Two qubits with XX coupling, and one mode with transverse coupling

With Pauli matrices X, Y, Z and an untruncated oscillator a, in units of a's quantum,
H = 0.5Z₁ + Z₂ + X₁X₂ + a†a + 0.5(X₁ + X₂)(a + a†).
Bound the ground energy E from below, by sums of squares and by constraints on the ground state's moments.

Bounds are rounded outwards (lower ones down, upper ones up). Gaps and percentages come from the printed numbers.

H is real and commutes with Z₁Z₂(−1)^(a†a). A Ritz state with up to 8 quanta gives E ≤ −1.87790215, which is S ≈ 0.0751 below the uncoupled level at −1.8028. Dropping the square A†A with A = 0.5(X₁ + X₂) + a leaves −0.5 + 0.5Z₁ + Z₂ + 0.5X₁X₂, so E ≥ −2.0812, a gap of 2.7 S.

Any other squares A†A may be dropped too, if what remains acts on the qubits alone. Letting A combine a, a† and qubit operators of the same symmetry gives −1.87872, closing 99.6% of that gap. No single further pair of terms, a Pauli operator times a lowering and a raising operator, gains much.

Pruned and rounded, such a certificate is H = R + Σ Qᵢⱼvᵢ†vⱼ, with Q positive semidefinite and given by its lower triangle:
v = (X₁, iY₁, X₂, iY₂, Z₁X₂, a, a†),
Q = [0.413; −0.209, 0.149; 0.367, −0.141, 0.396; −0.286, 0.127, −0.325, 0.343; −0.114, 0.085, −0.097, 0.135, 0.085; 0.38, −0.077, 0.393, −0.123, 0.067, 0.942; 0.12, −0.077, 0.107, −0.123, −0.067, 0, 0.058].
Expanding reproduces H's terms with oscillators, here up to adjoints:
X₁a: 0.38 + 0.12 = 0.5
X₂a: 0.393 + 0.107 = 0.5
a†a: 0.942 + 0.058 = 1
iY₁a: 0.077 − 0.077 = 0
iY₂a: 0.123 − 0.123 = 0
Z₁X₂a: 0.067 − 0.067 = 0
What remains is R = −1.444 + 0.276Z₁ + 0.35Z₂ + 0.096X₁X₂ − 0.254Y₁Y₂ + 0.27Z₁Z₂, whose lowest eigenvalue gives E ≥ −1.892. This short version closes 93% of the first gap.

Allowing every A that is linear in the oscillator is the same as minimizing ⟨H⟩ over moments of degree 2 with all ⟨A†A⟩ ≥ 0, and gives −1.8779059. An eigenstate also has ⟨[H, O]⟩ = 0.
A ground state has ⟨O†[H, O]⟩ ≥ 0 as well, since O cannot lower its energy. One case limits the fourth moment:
O = a²: ⟨X₁a†²a + X₂a†²a + 2a†²a²⟩ ≤ 0.

In the table O runs over the products whose commutator fits the degree, and ⟨Oᵢ†[H, Oⱼ]⟩ is a positive matrix.
constraints | moments | lower bound | gap/S | time
degree 2: squares | 27 | −1.8779059 | 5.0e-5 | 20 ms
and [H, O] | 27 | −1.87790272 | 7.6e-6 | 20 ms
and O†[H, O] | 27 | −1.87790268 | 7.1e-6 | 40 ms
degree 4: squares alone | 65 | −1.8779059 | 5.0e-5 | 20 ms
and O†[H, O] for O = a² | 65 | −1.87790306 | 1.2e-5 | 20 ms
and [H, O] | 65 | −1.87790253 | 5.1e-6 | 20 ms
and O†[H, O] | 65 | −1.87790217* | 2.7e-7 | 50 ms
*Proved, but the solver was too inaccurate to tell whether these constraints give more.
Squares of degree 4 alone gain nothing, as their quartic terms cannot cancel. The solver's residuals are bounded with the ground state's ‖aᵏψ‖ ≤ 1, which follows from taking those powers for O. Maximizing ⟨H⟩ under the last row's constraints gives E ≤ −1.8779021 with no trial state.

With ⟨H⟩ held below the Ritz bound, the sixth row encloses these moments of the equal mixture of ground states:
moment | first row's optimum (uncertified) | proved
⟨Z₁⟩ | −0.835 | [−0.8352, −0.8351]
⟨Z₂⟩ | −0.861 | [−0.8615, −0.8614]
⟨X₁X₂⟩ | −0.448 | [−0.4480, −0.4479]
⟨X₁a⟩ | −0.132 | [−0.1320, −0.1319]
⟨X₂a⟩ | −0.057 | [−0.0570, −0.0569]
⟨a²⟩ | 0.094 | [0.0944, 0.0945]
⟨a†a⟩ | 0.038 | [0.0380, 0.0381]